Raising a lower bound with many small moment matrices: 5 electrons in 5 orbitals of the ozonide ion with its O1–O2 and O2–O3 bonds stretched to 1.80 Å

The ozonide ion (O₃⁻, SMILES [O]O[O-], with its heavy atoms numbered from the left), with its O1–O2 and O2–O3 bonds stretched from 1.33 to 1.80 Å. It lies in the yz plane. We keep 5 electrons in 5 atom-centred combinations of ROHF/cc-pVDZ orbitals of the doublet, and freeze the other 20. They are 1 = p(O3), 2 = p(O1), 3 = py(O2), 4 = p′(O3), 5 = px(O2).

Let a_p and b_p remove an up and a down electron from orbital p, and E_pq = a_p†a_q + b_p†b_q. Then H = Σ h_pq E_pq + ½ Σ (pq|rs) (E_pq E_rs − δ_qr E_ps) is defined by these rounded integrals, with h_pq = h_qp and (pq|rs) = (qp|rs) = (rs|pq). Any others are set to zero. That can drop small repulsion integrals, apart from their mean field, which we add to h. With that and the rounding, this H is only a model of the active space. Energies are in millihartree.
h11 = −1952, h22 = −1069, h33 = −2175, h44 = −2054, h55 = −2127, h13 = 13, h14 = −7, h23 = 122, h24 = 19, h34 = 84
(11|11) = 782, (11|22) = 185, (11|33) = 290, (11|44) = 698, (11|55) = 280, (22|22) = 777, (22|33) = 357, (22|44) = 207, (22|55) = 341, (33|33) = 826, (33|44) = 357, (33|55) = 731, (44|44) = 775, (44|55) = 341, (55|55) = 799
(14|14) = 39, (23|23) = 8, (24|24) = 5, (25|25) = 6, (34|34) = 8, (35|35) = 41, (45|45) = 6
(11|12) = 2, (11|13) = 3, (11|23) = −5, (11|24) = 10, (11|34) = 15, (22|13) = 4, (22|14) = −4, (22|23) = 17, (22|24) = 8, (22|34) = −6, (33|12) = 2, (33|13) = 3, (33|23) = 9, (33|24) = −30, (33|34) = 9, (44|12) = 2, (44|13) = 2, (44|23) = −6, (44|24) = 8, (44|34) = 17, (55|12) = 2, (55|13) = 3, (55|23) = 9, (55|24) = −31, (55|34) = 9
(12|14) = 2, (23|34) = −3, (25|45) = −5

E₀ is the lowest energy of this finite-basis H for 5 electrons with total spin 1/2. ⟨H⟩ is linear in the moments γ_pq = ⟨E_pq⟩ and Γ(pq|rs) = ⟨E_pq E_rs⟩ − δ_qr γ_ps, the spin-free one- and two-electron reduced density matrices (RDMs). As H is real, we can take the state to be real, with γ_pq = γ_qp and Γ(pq|rs) = Γ(rs|pq) = Γ(qp|sr). Minimizing ⟨H⟩ over all values of the moments that meet a chosen set of necessary conditions is a semidefinite program, and gives a lower bound (the variational 2-RDM method, or bootstrap).

Our operators are the excitations E_pq, the triplet excitations M_pq = √6 b_p†a_q, the singlet pairs S_pq = b_q a_p + b_p a_q, the triplet pairs T_pq = √6 a_q a_p, the hole pairs S† and T†, and c_p = √2 a_p and c†. The square roots only clear fractions. Averaging a state over all directions of its spin leaves γ and Γ unchanged, so we always do so, for trial states too. Then γ and Γ determine the averages of our operators' products, through ⟨a_p†a_q⟩ = γ_pq/2, ⟨a_p†b_r†b_s a_q⟩ = [2Γ(pq|rs) + Γ(ps|rq)]/6 and ⟨a_p†a_r†a_s a_q⟩ = [Γ(pq|rs) − Γ(ps|rq)]/6, and the same with a and b exchanged.

The N-representability conditions that we impose are:
- Sum rules, two for the number of electrons and one for the total spin: Σ γ_pp = 5, Σ_r Γ(pq|rr) = 4γ_pq and Σ Γ(pq|qp) = −4.
- The square O†O has ⟨O†O⟩ ≥ 0 for every real combination O of the operators in a chosen basis, so that their moment matrix ⟨A†B⟩ is positive semidefinite. It has a block for each type of operator, and the constant 1 counts as type E. Complete blocks give the P (S, T), Q (S†, T†) and G (E, M) conditions.

For a cubic operator O, the three-body terms cancel in the anticommutator {O†, O} = O†O + OO†, which we take as its square. So ⟨{O†, O}⟩ ≥ 0 is one more condition on the same moments (Erdahl). Cubic operators in the basis get blocks of their own, with entries ⟨{A†, B}⟩. The blocks Ec and Ma hold the products E_pq c_r (spin 1/2) and M_pq a_r (spin 3/2), and if complete they give the T2 condition. Sc and Ta hold S_pq c_r (spin 1/2) and T_pq a_r (spin 3/2), and give T1. Not all are independent, as S_pq c_r + S_qr c_p + S_rp c_q = 0.

This H is small enough to diagonalize, so we do that first. To make a trial state, we take the main kets of the exact lowest state, and optimize and round their amplitudes. This trial state, which we don't normalize, gives an upper bound. In its kets, pq creates the singlet pair a_p†b_q† + a_q†b_p†, pp creates a_p†b_p†, and a lone p creates a_p†.
ψ = 100|11 33 5⟩ − 57|11 23 5⟩ − 55|11 34 5⟩ + 17|11 24 5⟩ − 15|33 44 5⟩ + 11|11 22 5⟩ + 10|11 44 5⟩ + 10|23 44 5⟩ + 7|12 34 5⟩ − 6|11 35 2⟩ − 6|11 35 4⟩ − 5|12 33 5⟩ − 3|12 44 5⟩ − 2|22 44 5⟩ − |13 22 5⟩ − |15 33 4⟩ − |15 44 3⟩
Its energy is U ≈ −5915.433, and its correlation energy, counted from the determinant of its most occupied natural orbitals, is 29. The orbitals hold 1.95, 0.31, 1.41, 0.32 and 1.00 electrons, each rounded separately. By the gap we mean U minus the lower bound, and by a gain or loss a rise or fall of the lower bound. We also use E₀ to judge our progress and decide when to stop.

We start with every linear and quadratic operator in the basis. The bound is then −5936.14.

Small matrices are cheaper than large ones, so instead of enlarging that basis we now choose small sets of operators of one type, and require each set's own moment matrix to be positive semidefinite. Sets may overlap. A step can start a new set, extend one, or merge two, and its cost is the number of new entries below the diagonal. At each step we look for moves that would rule out the current minimizer, and shortlist them by cheap estimates that use ψ. We try each candidate by solving again, and keep the one that gains most for its cost. Those that we show or work through are picked afterwards: the best of each sort of move, and a random sample of the others. Choices are made before rounding, and ties or very near ties are broken arbitrarily. Gains, losses and computed bounds follow from the rounded gaps, so a very small gain or loss shows as zero. Moments, matrix entries, weights and other diagnostics are each rounded from unrounded values, so they can disagree in the last digits, or show as zero when small. Numbers are computed in floating point unless they are called proved. Proved bounds are rounded outwards, and the windows between them come from the printed numbers, as do percentages. By the minimizer we mean the optimal moments, taken near their analytic centre if they aren't unique.

Steps 1 to 4, showing only what we keep:
step | gap | choice | cost | gain
1 | 20.71 | start {S14c5, S35c1, S45c1} | 3 | 1.03
2 | 19.68 | start {S11c2, S11c4, S44c3} | 3 | 1.01
3 | 18.67 | add S13c5 to {S14c5, S35c1, S45c1} | 3 | 0.34
4 | 18.33 | start {S22c3, S33c2} | 1 | 0.08

Step 5. The gap is 18.25. We try 18 candidates, and show 6.
The off-diagonal moments that lower the minimizer's energy most, relative to ψ, are Γ(14|41) = −0.50 (−0.28 in ψ; coefficient 39 in ⟨H⟩, counting every term with this moment), Γ(35|53) = −0.87 (−0.79 in ψ; coefficient 41 in ⟨H⟩) and Γ(11|24) = 0.46 (0.56 in ψ; coefficient 20 in ⟨H⟩).
candidate | a violated O | ⟨{O†, O}⟩ | in ψ | cost | gain
add S55c2 to {S22c3, S33c2} | S33c2 + 0.8 S55c2 + 0.4 S22c3 | −0.037 | 0.060 | 2 | 0.12
start {M22a4, M42a3, M42a4, M43a4} | M42a3 + 0.3 M22a4 − 0.3 M43a4 − 0.2 M42a4 | −0.060 | 0.060 | 6 | 0.25
start {M23a4, M33a4, M42a3, M42a4} | M42a3 − 0.5 M33a4 + 0.4 M23a4 − 0.4 M42a4 | −0.092 | 0.14 | 6 | 0.44
start {S11c3, S11c4} | S11c4 + 0.5 S11c3 | −0.072 | 0.15 | 1 | 0.10
start {T12a5, T23a5, T24a5, T34a5} | T23a5 − 0.5 T24a5 − 0.4 T12a5 − 0.3 T34a5 | −0.074 | 0.12 | 6 | 0.17
start {T13a5, T23a5, T24a5} | T23a5 − 0.6 T24a5 + 0.2 T13a5 | −0.026 | 0.11 | 3 | 0.03
We start {S11c3, S11c4}.

The dual solution is a certificate: it writes ⟨H⟩ as the bound plus nonnegative terms, such as weighted squares. A term's slack is its value in ψ, so the slacks add up to the gap and show where the bound, or ψ, falls short. In a tight certificate, an operator's square can therefore have a large weight only if the operator nearly annihilates ψ. A certificate's split into squares isn't unique, so squares that we quote in different places can come from different splits.

Step 6. The gap is 18.15. We try 18 candidates, and show 7.
Terms with most slack, taking at most one from each block: the square of E44 + 0.93 E11 + 0.32 E22 − 2.35 + … with weight 377 has 7.3; the square of M42 − 0.95 M34 + 0.91 M43 + 0.81 M24 + … with weight 7.1 has 1.8.
The minimizer has γ44 = 0.60 (0.32 in ψ) and Γ(33|33) = 0.72 (0.90 in ψ). For A = S33c2, B = S44c3 and C = S34c2,
⟨{A†, A}⟩ = 8 − 4γ22 − 8γ33 + 4Γ(22|33) + 4Γ(33|33) = 0.20
⟨{A†, B}⟩ = −4Γ(24|34) = −0.053, ⟨{B†, B}⟩ = 8 − 4γ33 − 8γ44 + 4Γ(33|44) + 4Γ(44|44) = 0.75
⟨{A†, C}⟩ = −4γ34 + 2Γ(22|34) + 4Γ(33|34) = 0.28, ⟨{B†, C}⟩ = 2γ24 + 2Γ(23|34) − 2Γ(24|44) = 0.94, ⟨{C†, C}⟩ = 4 − 2γ22 − 2γ33 − 2γ44 + Γ(22|33) + Γ(22|44) + 2Γ(33|44) + 2Γ(34|43) = 1.52
So O = A + 0.9B − 0.7C has ⟨{O†, O}⟩ = −0.12, against 0.32 in ψ.
candidate | a violated O | ⟨{O†, O}⟩ | in ψ | cost | gain
merge {S11c2, S11c4, S44c3} and {S11c3, S11c4} | S11c2 + 0.5 S11c3 + 0.4 S44c3 | −0.026 | 0.15 | 2 | 0.02
add S12c4 to {S11c2, S11c4, S44c3} | S11c2 − S11c4 + 0.3 S44c3 + 0.2 S12c4 | −0.019 | 0.039 | 3 | 0.09
add S33c4 to {S11c3, S11c4} | S11c4 + 0.5 S11c3 − 0.3 S33c4 | −0.046 | 0.10 | 2 | 0.13
start {S11c4, S33c2, S34c2, S44c3} | S44c3 + 0.9 S33c2 − 0.8 S34c2 − 0.3 S11c4 | −0.21 | 0.23 | 6 | 0.76
start {S23c5, S25c4, S35c2} | S35c2 + 0.3 S23c5 + 0.2 S25c4 | −0.017 | 0.091 | 3 | 0.06
start {S33c2, S34c2, S44c3} | S33c2 + 0.9 S44c3 − 0.7 S34c2 | −0.12 | 0.32 | 3 | 0.33
start {T12a5, T23a5, T24a5, T34a5} | T23a5 − 0.5 T24a5 − 0.4 T12a5 − 0.3 T34a5 | −0.061 | 0.12 | 6 | 0.12
We start {S11c4, S33c2, S34c2, S44c3}.

Step 7. The gap is 17.39. We try 20 candidates, and show 6.
Slack in each block or other part of the certificate, leaving out any that rounds to zero: E 8.2, M 3.0, S 0.9, S† 1.7, T† 1.0, Sc 2.6.
The minimizer has Γ(11|11) = 1.43 (1.94 in ψ) and γ44 = 0.57 (0.32 in ψ). For A = S11c4, B = S11c3 and C = S33c4,
⟨{A†, A}⟩ = 8 − 8γ11 − 4γ44 + 4Γ(11|11) + 4Γ(11|44) = 0.899
⟨{A†, B}⟩ = −4γ34 + 4Γ(11|34) = −1.917, ⟨{B†, B}⟩ = 8 − 8γ11 − 4γ33 + 4Γ(11|11) + 4Γ(11|33) = 4.09
⟨{A†, C}⟩ = 4Γ(13|13) = 0.013, ⟨{B†, C}⟩ = −4Γ(13|14) = 0.26, ⟨{C†, C}⟩ = 8 − 8γ33 − 4γ44 + 4Γ(33|33) + 4Γ(33|44) = 0.38
So O = A + 0.5B − 0.3C has ⟨{O†, O}⟩ = −0.047, against 0.10 in ψ.
candidate | a violated O | ⟨{O†, O}⟩ | in ψ | cost | gain
merge {S22c3, S33c2} and {S11c4, S33c2, S34c2, S44c3} | S33c2 + 0.4 S44c3 + 0.3 S22c3 − 0.3 S34c2 − 0.1 S11c4 | −0.038 | 0.14 | 3 | 0.39
add S33c4 to {S22c3, S33c2} | S33c2 + 0.4 S22c3 + 0.3 S33c4 | −0.028 | 0.053 | 2 | 0.08
add S33c4 to {S11c3, S11c4} | S11c4 + 0.5 S11c3 − 0.3 S33c4 | −0.047 | 0.10 | 2 | 0.18
add S34c1 to {S11c4, S33c2, S34c2, S44c3} | S33c2 + 0.9 S44c3 − 0.7 S34c2 − 0.2 S11c4 − 0.2 S34c1 | −0.073 | 0.18 | 4 | 0.41
start {S23c5, S25c4, S35c2} | S35c2 + 0.3 S23c5 + 0.2 S25c4 | −0.017 | 0.091 | 3 | 0.07
start {S55c2, S55c4} | S55c2 − 0.4 S55c4 | −0.062 | 0 | 1 | 0.23
We start {S55c2, S55c4}.

Step 8. The gap is 17.16. We try 23 candidates, and show 7.
candidate | a violated O | ⟨{O†, O}⟩ | in ψ | cost | gain
merge {S22c3, S33c2} and {S11c4, S33c2, S34c2, S44c3} | S33c2 + 0.4 S44c3 − 0.35 S34c2 + 0.3 S22c3 − 0.1 S11c4 | −0.032 | 0.12 | 3 | 0.30
merge {S22c3, S33c2} and {S55c2, S55c4} | S33c2 + S55c2 + 0.4 S22c3 − 0.3 S55c4 | −0.070 | 0.060 | 4 | 0.21
add S22c3 to {S11c4, S33c2, S34c2, S44c3} | S33c2 + 0.3 S22c3 + 0.3 S44c3 − 0.25 S34c2 | −0.020 | 0.11 | 4 | 0.30
add S34c1 to {S11c4, S33c2, S34c2, S44c3} | S44c3 + 0.9 S33c2 − 0.8 S34c2 − 0.3 S11c4 − 0.2 S34c1 | −0.080 | 0.18 | 4 | 0.46
add S33c2 to {S55c2, S55c4} | S55c2 − 0.3 S55c4 + 0.2 S33c2 | −0.012 | 0.0059 | 2 | 0.08
start {S25c3, S25c4, S35c2} | S35c2 − 0.5 S25c3 + 0.4 S25c4 | −0.036 | 0.17 | 3 | 0.06
start {S25c3, S25c4, S35c2, S45c2} | S35c2 − 0.5 S25c3 + 0.3 S25c4 − 0.2 S45c2 | −0.064 | 0.087 | 6 | 0.19
We add S34c1 to {S11c4, S33c2, S34c2, S44c3}.

Step 9. The gap is 16.70. We try 18 candidates, and show 6.
candidate | a violated O | ⟨{O†, O}⟩ | in ψ | cost | gain
merge {S22c3, S33c2} and {S11c4, S33c2, S34c1, S34c2, S44c3} | S33c2 + 0.4 S44c3 + 0.3 S22c3 − 0.3 S34c2 − 0.1 S11c4 − 0.1 S34c1 | −0.044 | 0.11 | 4 | 0.42
add S24c3 to {S22c3, S33c2} | S33c2 + 0.5 S22c3 + 0.2 S24c3 | −0.027 | 0.030 | 2 | 0.05
add S14c2 to {S11c3, S11c4} | S11c4 + 0.7 S14c2 + 0.5 S11c3 | −0.065 | 0.16 | 2 | 0.05
add S33c2 to {S55c2, S55c4} | S55c2 − 0.3 S55c4 + 0.2 S33c2 | −0.011 | 0.0059 | 2 | 0.08
add S22c3 to {S11c4, S33c2, S34c1, S34c2, S44c3} | S33c2 + 0.3 S22c3 − 0.3 S34c2 + 0.3 S44c3 − 0.1 S34c1 | −0.033 | 0.068 | 5 | 0.42
start {S25c3, S25c4, S35c2, S45c2} | S35c2 − 0.5 S25c3 + 0.3 S25c4 − 0.2 S45c2 | −0.064 | 0.087 | 6 | 0.23
We merge {S22c3, S33c2} and {S11c4, S33c2, S34c1, S34c2, S44c3}.

Step 10. The gap is 16.28. We try 19 candidates, and show 4.
candidate | a violated O | ⟨{O†, O}⟩ | in ψ | cost | gain
merge {S55c2, S55c4} and {S11c4, S22c3, S33c2, S34c1, S34c2, S44c3} | (no short one found with round coefficients and a sizeable violation) | – | – | 12 | 0.23
add S33c4 to {S11c3, S11c4} | S11c4 + 0.5 S11c3 − 0.4 S33c4 | −0.055 | 0.094 | 2 | 0.19
add S44c1 to {S11c3, S11c4} | S11c4 + 0.9 S44c1 + 0.4 S11c3 | −0.055 | 0.14 | 2 | 0.09
start {S25c3, S25c4, S35c2, S45c2} | S35c2 − 0.5 S25c3 + 0.3 S25c4 − 0.2 S45c2 | −0.066 | 0.087 | 6 | 0.26
We add S33c4 to {S11c3, S11c4}.

Step 11. The gap is 16.09. We try 20 candidates, and show 7.
The minimizer has γ55 = 1.09 (1.00 in ψ). For A = S55c2, B = S55c4 and C = S33c2,
⟨{A†, A}⟩ = 8 − 4γ22 − 8γ55 + 4Γ(22|55) + 4Γ(55|55) = 0.061
⟨{A†, B}⟩ = −4γ24 + 4Γ(24|55) = 0.173, ⟨{B†, B}⟩ = 8 − 4γ44 − 8γ55 + 4Γ(44|55) + 4Γ(55|55) = 0.49
⟨{A†, C}⟩ = 4Γ(35|35) = −0.058, ⟨{B†, C}⟩ = 0, ⟨{C†, C}⟩ = 8 − 4γ22 − 8γ33 + 4Γ(22|33) + 4Γ(33|33) = 0.25
So O = A − 0.3B + 0.2C has ⟨{O†, O}⟩ = −0.012, against 0.0059 in ψ.
candidate | a violated O | ⟨{O†, O}⟩ | in ψ | cost | gain
merge {S55c2, S55c4} and {S11c3, S11c4, S33c4} | S11c4 + S55c2 + 0.5 S11c3 − 0.4 S55c4 − 0.3 S33c4 | −0.026 | 0.10 | 6 | 0.12
merge {S11c4, S22c3, S33c2, S34c1, S34c2, S44c3} and {S11c3, S11c4, S33c4} | S11c4 − 0.7 S33c4 + 0.7 S44c3 + 0.6 S11c3 − 0.6 S34c2 | −0.12 | 0.16 | 10 | 0.28
add S44c1 to {S11c2, S11c4, S44c3} | S44c1 + 0.9 S11c4 − 0.8 S11c2 − 0.3 S44c3 | −0.059 | 0.055 | 3 | 0.03
add S33c2 to {S55c2, S55c4} | S55c2 − 0.3 S55c4 + 0.2 S33c2 | −0.012 | 0.0059 | 2 | 0.07
add S44c1 to {S11c3, S11c4, S33c4} | S44c1 + 0.9 S11c4 + 0.4 S11c3 | −0.035 | 0.14 | 3 | 0.05
start {S11c3, S11c4, S14c2, S44c1} | S11c4 + S44c1 + 0.9 S14c2 + 0.5 S11c3 | −0.18 | 0.16 | 6 | 0.08
start {S25c3, S25c4, S35c2, S45c2} | S35c2 − 0.5 S25c3 + 0.3 S25c4 − 0.2 S45c2 | −0.063 | 0.087 | 6 | 0.23
We start {S25c3, S25c4, S35c2, S45c2}.

Step 12. The gap is 15.86. We try 19 candidates, and show 7.
candidate | a violated O | ⟨{O†, O}⟩ | in ψ | cost | gain
merge {S55c2, S55c4} and {S11c3, S11c4, S33c4} | S11c4 + S55c2 + 0.5 S11c3 − 0.4 S55c4 − 0.3 S33c4 | −0.025 | 0.10 | 6 | 0.12
merge {S55c2, S55c4} and {S11c4, S22c3, S33c2, S34c1, S34c2, S44c3} | (no short one found with round coefficients and a sizeable violation) | – | – | 12 | 0.20
merge {S11c4, S22c3, S33c2, S34c1, S34c2, S44c3} and {S11c3, S11c4, S33c4} | S11c4 + 0.6 S11c3 − 0.6 S33c4 + 0.6 S44c3 − 0.5 S34c2 | −0.086 | 0.15 | 10 | 0.24
add S33c2 to {S55c2, S55c4} | S55c2 − 0.4 S55c4 + 0.2 S33c2 | −0.013 | 0.0059 | 2 | 0.08
start {M11a4, M22a4, M33a4} | M22a4 + M33a4 + 0.4 M11a4 | −0.053 | 0.041 | 3 | 0.05
start {M23a4, M32a4, M33a4, M43a4} | M23a4 − M33a4 + 0.7 M32a4 + 0.5 M43a4 | −0.13 | 0.048 | 6 | 0.20
start {S22c4, S24c3, S33c4, S44c3} | S24c3 − 0.8 S33c4 + 0.4 S22c4 + 0.3 S44c3 | −0.082 | 0.066 | 6 | 0.14
We add S33c2 to {S55c2, S55c4}.

Step 13. The gap is 15.78. We try 19 candidates, and show 8.
The minimizer has γ44 = 0.56 (0.32 in ψ) and Γ(11|11) = 1.46 (1.94 in ψ). For A = S11c4, B = S44c1, C = S14c2 and D = S11c3,
⟨{A†, A}⟩ = 8 − 8γ11 − 4γ44 + 4Γ(11|11) + 4Γ(11|44) = 0.91
⟨{A†, B}⟩ = 4γ14 − 4Γ(11|14) − 4Γ(14|44) = −0.078, ⟨{B†, B}⟩ = 8 − 4γ11 − 8γ44 + 4Γ(11|44) + 4Γ(44|44) = 0.03
⟨{A†, C}⟩ = 2γ12 − 2Γ(11|12) + 2Γ(14|42) = 0.032, ⟨{B†, C}⟩ = 2γ24 + 2Γ(12|41) − 2Γ(24|44) = −0.046, ⟨{C†, C}⟩ = 4 − 2γ11 − 2γ22 − 2γ44 + Γ(11|22) + 2Γ(11|44) + 2Γ(14|41) + Γ(22|44) = 0.07
⟨{A†, D}⟩ = −4γ34 + 4Γ(11|34) = −1.92, ⟨{B†, D}⟩ = −4Γ(14|34) = 0.08, ⟨{C†, D}⟩ = 2Γ(14|32) = −0.18, ⟨{D†, D}⟩ = 8 − 8γ11 − 4γ33 + 4Γ(11|11) + 4Γ(11|33) = 4.19
So O = A + B + 0.9C + 0.5D has ⟨{O†, O}⟩ = −0.14, against 0.16 in ψ.
candidate | a violated O | ⟨{O†, O}⟩ | in ψ | cost | gain
merge {S11c4, S22c3, S33c2, S34c1, S34c2, S44c3} and {S11c3, S11c4, S33c4} | S11c4 − 0.7 S33c4 + 0.7 S44c3 + 0.6 S11c3 − 0.6 S34c2 | −0.13 | 0.16 | 10 | 0.32
merge {S11c4, S22c3, S33c2, S34c1, S34c2, S44c3} and {S33c2, S55c2, S55c4} | S55c2 + 0.6 S33c2 − 0.3 S55c4 + 0.2 S22c3 | −0.018 | 0.019 | 10 | 0.12
add S22c4 to {S11c4, S22c3, S33c2, S34c1, S34c2, S44c3} | (no short one found with round coefficients and a sizeable violation) | – | – | 6 | 0.10
add S23c4 to {S11c4, S22c3, S33c2, S34c1, S34c2, S44c3} | S33c2 + 0.5 S22c3 − 0.5 S34c2 − 0.4 S23c4 + 0.3 S44c3 − 0.1 S34c1 | −0.013 | 0.047 | 6 | 0.15
add S22c3 to {S33c2, S55c2, S55c4} | S55c2 + 0.6 S33c2 − 0.3 S55c4 + 0.2 S22c3 | −0.018 | 0.019 | 3 | 0.10
start {M23a4, M32a4, M33a4, M43a4} | M23a4 − M33a4 + 0.7 M32a4 + 0.5 M43a4 | −0.12 | 0.048 | 6 | 0.17
start {S11c3, S11c4, S14c2, S44c1} | S11c4 + S44c1 + 0.9 S14c2 + 0.5 S11c3 | −0.14 | 0.16 | 6 | 0.05
start {S24c1, S44c1, S55c1} | S44c1 + 0.4 S55c1 − 0.2 S24c1 | −0.026 | 0.029 | 3 | 0.00
We add S22c3 to {S33c2, S55c2, S55c4}.

Step 14. The gap is 15.68. We try 20 candidates, and show 6.
candidate | a violated O | ⟨{O†, O}⟩ | in ψ | cost | gain
merge {S11c4, S22c3, S33c2, S34c1, S34c2, S44c3} and {S11c3, S11c4, S33c4} | S11c4 + 0.8 S44c3 − 0.7 S33c4 + 0.6 S11c3 − 0.6 S34c2 | −0.15 | 0.22 | 10 | 0.38
add S12c4 to {S11c2, S11c4, S44c3} | S11c2 − S11c4 + 0.3 S44c3 + 0.2 S12c4 | −0.019 | 0.039 | 3 | 0.07
add S14c2 to {S11c2, S11c4, S44c3} | S11c2 − 0.9 S11c4 − 0.8 S14c2 + 0.3 S44c3 | −0.065 | 0.070 | 3 | 0.07
add S24c3 to {S11c4, S22c3, S33c2, S34c1, S34c2, S44c3} | S33c2 + 0.6 S22c3 + 0.4 S24c3 + 0.2 S44c3 − 0.1 S34c1 | −0.011 | 0.046 | 6 | 0.14
start {S44c1, S55c1} | S44c1 + 0.4 S55c1 | −0.018 | 0.048 | 1 | 0.00
start {T13a5, T23a5, T24a5, T34a5} | T23a5 − 0.5 T24a5 − 0.2 T34a5 + 0.1 T13a5 | −0.043 | 0.067 | 6 | 0.14
We merge {S11c4, S22c3, S33c2, S34c1, S34c2, S44c3} and {S11c3, S11c4, S33c4}.

Step 15. The gap is 15.30. We try 18 candidates, and show 6.
The minimizer has Γ(11|11) = 1.42 (1.94 in ψ) and γ44 = 0.57 (0.32 in ψ). For A = S11c2, B = S11c4, C = S14c2 and D = S44c3,
⟨{A†, A}⟩ = 8 − 8γ11 − 4γ22 + 4Γ(11|11) + 4Γ(11|22) = 0.801
⟨{A†, B}⟩ = −4γ24 + 4Γ(11|24) = 0.812, ⟨{B†, B}⟩ = 8 − 8γ11 − 4γ44 + 4Γ(11|11) + 4Γ(11|44) = 0.904
⟨{A†, C}⟩ = −4γ14 + 4Γ(11|14) + 2Γ(14|22) = 0.105, ⟨{B†, C}⟩ = 2γ12 − 2Γ(11|12) + 2Γ(14|42) = 0.044, ⟨{C†, C}⟩ = 4 − 2γ11 − 2γ22 − 2γ44 + Γ(11|22) + 2Γ(11|44) + 2Γ(14|41) + Γ(22|44) = 0.073
⟨{A†, D}⟩ = 0, ⟨{B†, D}⟩ = −4Γ(13|14) = 0.250, ⟨{C†, D}⟩ = 2Γ(14|23) = 0.004, ⟨{D†, D}⟩ = 8 − 4γ33 − 8γ44 + 4Γ(33|44) + 4Γ(44|44) = 0.77
So O = A − 0.9B − 0.7C + 0.3D has ⟨{O†, O}⟩ = −0.052, against 0.070 in ψ.
candidate | a violated O | ⟨{O†, O}⟩ | in ψ | cost | gain
merge {S11c2, S11c4, S44c3} and {S11c3, S11c4, S22c3, S33c2, S33c4, S34c1, S34c2, S44c3} | (no short one found with round coefficients and a sizeable violation) | – | – | 6 | 0.31
merge {S13c5, S14c5, S35c1, S45c1} and {S25c3, S25c4, S35c2, S45c2} | S35c2 − 0.5 S25c3 + 0.25 S25c4 + 0.2 S35c1 − 0.2 S45c2 + 0.18 S45c1 | −0.016 | 0.085 | 16 | 0.25
add S14c2 to {S11c2, S11c4, S44c3} | S11c2 − 0.9 S11c4 − 0.7 S14c2 + 0.3 S44c3 | −0.052 | 0.070 | 3 | 0.04
add S11c2 to {S11c3, S11c4, S22c3, S33c2, S33c4, S34c1, S34c2, S44c3} | S11c2 + 0.5 S11c3 + 0.3 S44c3 | −0.028 | 0.15 | 8 | 0.31
start {S14c2, S44c1} | S44c1 + 0.7 S14c2 | −0.022 | 0.020 | 1 | 0.01
start {T12a4, T23a4} | T23a4 + 0.1 T12a4 | −0.025 | 0.0093 | 1 | 0.14
We start {T12a4, T23a4}.

Step 16. The gap is 15.16. We try 18 candidates, and show 8.
The minimizer has γ44 = 0.58 (0.32 in ψ). For A = S44c1, B = S14c2 and C = S55c1,
⟨{A†, A}⟩ = 8 − 4γ11 − 8γ44 + 4Γ(11|44) + 4Γ(44|44) = 0.03
⟨{A†, B}⟩ = 2γ24 + 2Γ(12|41) − 2Γ(24|44) = −0.07, ⟨{B†, B}⟩ = 4 − 2γ11 − 2γ22 − 2γ44 + Γ(11|22) + 2Γ(11|44) + 2Γ(14|41) + Γ(22|44) = 0.08
⟨{A†, C}⟩ = 4Γ(45|45) = −0.19, ⟨{B†, C}⟩ = −2Γ(25|45) = −0.03, ⟨{C†, C}⟩ = 8 − 4γ11 − 8γ55 + 4Γ(11|55) + 4Γ(55|55) = 0.45
So O = A + 0.5B + 0.4C has ⟨{O†, O}⟩ = −0.11, against 0.024 in ψ.
candidate | a violated O | ⟨{O†, O}⟩ | in ψ | cost | gain
merge {S11c2, S11c4, S44c3} and {S11c3, S11c4, S22c3, S33c2, S33c4, S34c1, S34c2, S44c3} | (no short one found with round coefficients and a sizeable violation) | – | – | 6 | 0.46
add S11c3 to {S11c2, S11c4, S44c3} | S11c2 + 0.5 S11c3 + 0.3 S44c3 | −0.045 | 0.15 | 3 | 0.16
add S44c1 to {S11c2, S11c4, S44c3} | S44c1 + 0.9 S11c4 − 0.8 S11c2 − 0.4 S44c3 | −0.068 | 0.061 | 3 | 0.06
add S55c3 to {S11c2, S11c4, S44c3} | S11c2 − S11c4 + 0.4 S44c3 + 0.3 S55c3 | −0.020 | 0.069 | 3 | 0.06
add S11c2 to {S11c3, S11c4, S22c3, S33c2, S33c4, S34c1, S34c2, S44c3} | S11c2 + 0.5 S11c3 + 0.3 S44c3 | −0.045 | 0.15 | 8 | 0.46
start {S11c2, S11c3, S44c2} | S11c2 + 0.4 S11c3 + 0.2 S44c2 | −0.063 | 0.11 | 3 | 0.22
start {S14c2, S44c1, S55c1} | S44c1 + 0.5 S14c2 + 0.4 S55c1 | −0.11 | 0.024 | 3 | 0.12
start {T12a3, T12a4, T13a4} | T12a3 − 0.3 T12a4 − 0.3 T13a4 | −0.030 | 0.0081 | 3 | 0.03
We merge {S11c2, S11c4, S44c3} and {S11c3, S11c4, S22c3, S33c2, S33c4, S34c1, S34c2, S44c3}.

Step 17. The gap is 14.70. We try 18 candidates, and show 8.
candidate | a violated O | ⟨{O†, O}⟩ | in ψ | cost | gain
merge {S22c3, S33c2, S55c2, S55c4} and {S11c2, S11c3, S11c4, S22c3, S33c2, S33c4, S34c1, S34c2, S44c3} | (no short one found with round coefficients and a sizeable violation) | – | – | 14 | 0.30
add S44c2 to {S22c3, S33c2, S55c2, S55c4} | S55c2 − 0.3 S55c4 + 0.07 S44c2 | −0.0092 | 0.022 | 4 | 0.09
add S23c4 to {S11c2, S11c3, S11c4, S22c3, S33c2, S33c4, S34c1, S34c2, S44c3} | S11c2 − 0.9 S33c2 − 0.6 S22c3 + 0.6 S23c4 + 0.55 S34c2 + 0.44 S11c3 | −0.023 | 0.23 | 9 | 0.18
add S55c2 to {S11c2, S11c3, S11c4, S22c3, S33c2, S33c4, S34c1, S34c2, S44c3} | S11c2 − S55c2 + 0.8 S44c3 + 0.5 S11c3 − 0.5 S34c2 − 0.4 S33c4 | −0.11 | 0.19 | 9 | 0.19
add T12a3 to {T12a4, T23a4} | T23a4 + 0.6 T12a3 | −0.030 | 0.010 | 2 | 0.07
start {M11a4, M23a4, M32a4, M33a4} | M33a4 − 0.8 M23a4 − 0.6 M32a4 + 0.4 M11a4 | −0.10 | 0.037 | 6 | 0.06
start {T12a3, T23a4} | T23a4 + 0.6 T12a3 | −0.030 | 0.010 | 1 | 0.06
start {T13a4, T23a4} | T23a4 + 0.3 T13a4 | −0.012 | 0.010 | 1 | 0.03
We start {T12a3, T23a4}.

We stop here, because our limited search finds no candidate that gains much for its cost, though a wider one might. We end with 6 sets and 56 entries, for which the bound is −5930.07 and the gap is 14.64:
set | loss if removed
S13c5, S14c5, S35c1, S45c1 | 1.12
S25c3, S25c4, S35c2, S45c2 | 0.15
S22c3, S33c2, S55c2, S55c4 | 0.71
S11c2, S11c3, S11c4, S22c3, S33c2, S33c4, S34c1, S34c2, S44c3 | 4.18
T12a4, T23a4 | 0.02
T12a3, T23a4 | 0.06
Merging all the sets of each type would take 174 entries and leave a gap of 14.01.

Completing every cubic block would leave a gap of 4.74.

The sum-of-squares certificate for the conditions that we chose, rounded to rational numbers and verified in exact arithmetic, proves E₀ ≥ −5930.07. These are some of its main squares:
weight | operator | slack
352 | E44 + 0.94 E11 + 0.37 E22 − 2.32 + … | 6.3
13 | S11c4 − 0.36 S11c2 − 0.33 S33c2 + 0.31 S11c3 + … | 0.6
10 | S33c2 + 0.78 S44c3 − 0.57 S34c2 + 0.25 S11c2 + … | 1.6
8.1 | S11c2 + 0.63 S44c3 + 0.52 S11c3 − 0.29 S34c2 + … | 1.1
5.2 | S35c2 − 0.45 S25c3 + 0.24 S25c4 − 0.15 S45c2 | 0.6
1.7 | S14c5 − 0.78 S35c1 − 0.74 S45c1 + 0.3 S13c5 | 0.3
To see why S44c3 and S34c2 go together, note that (S44c3)†|11 23 5⟩ = (S34c2)†|11 34 5⟩ and (S44c3)†|11 35 2⟩ = −(S34c2)†|11 34 5⟩. In ψ, |11 23 5⟩, |11 35 2⟩ and |11 34 5⟩ have amplitudes −57, −6 and −55, so they cancel in the adjoint of S44c3 − 0.93 S34c2. Its square averages to 0.39 in ψ, against 1.2 for S44c3 alone.
Note that S11c2|11 23 5⟩ = S11c3|11 33 5⟩. These kets have amplitudes −57 and 100 in ψ, so they cancel in S11c2 + 0.57 S11c3. Its square averages to 0.41 in ψ, against 1.3 for S11c2 alone.
Note that S45c1|11 34 5⟩ = S35c1|11 33 5⟩ and S45c1|11 35 4⟩ = S35c1|11 33 5⟩. In ψ, |11 34 5⟩, |11 35 4⟩ and |11 33 5⟩ have amplitudes −55, −6 and 100, so they cancel in S45c1 + 0.61 S35c1. Its square averages to 0.052 in ψ, against 0.37 for S45c1 alone.

With the trial state, we have proved −5930.07 ≤ E₀ ≤ −5915.43, a window of 14.64, or 50% of ψ's correlation energy. Our earlier diagonalization gave E₀ ≈ −5915.84, so the lower bound is off by 14.23 and the upper by 0.41.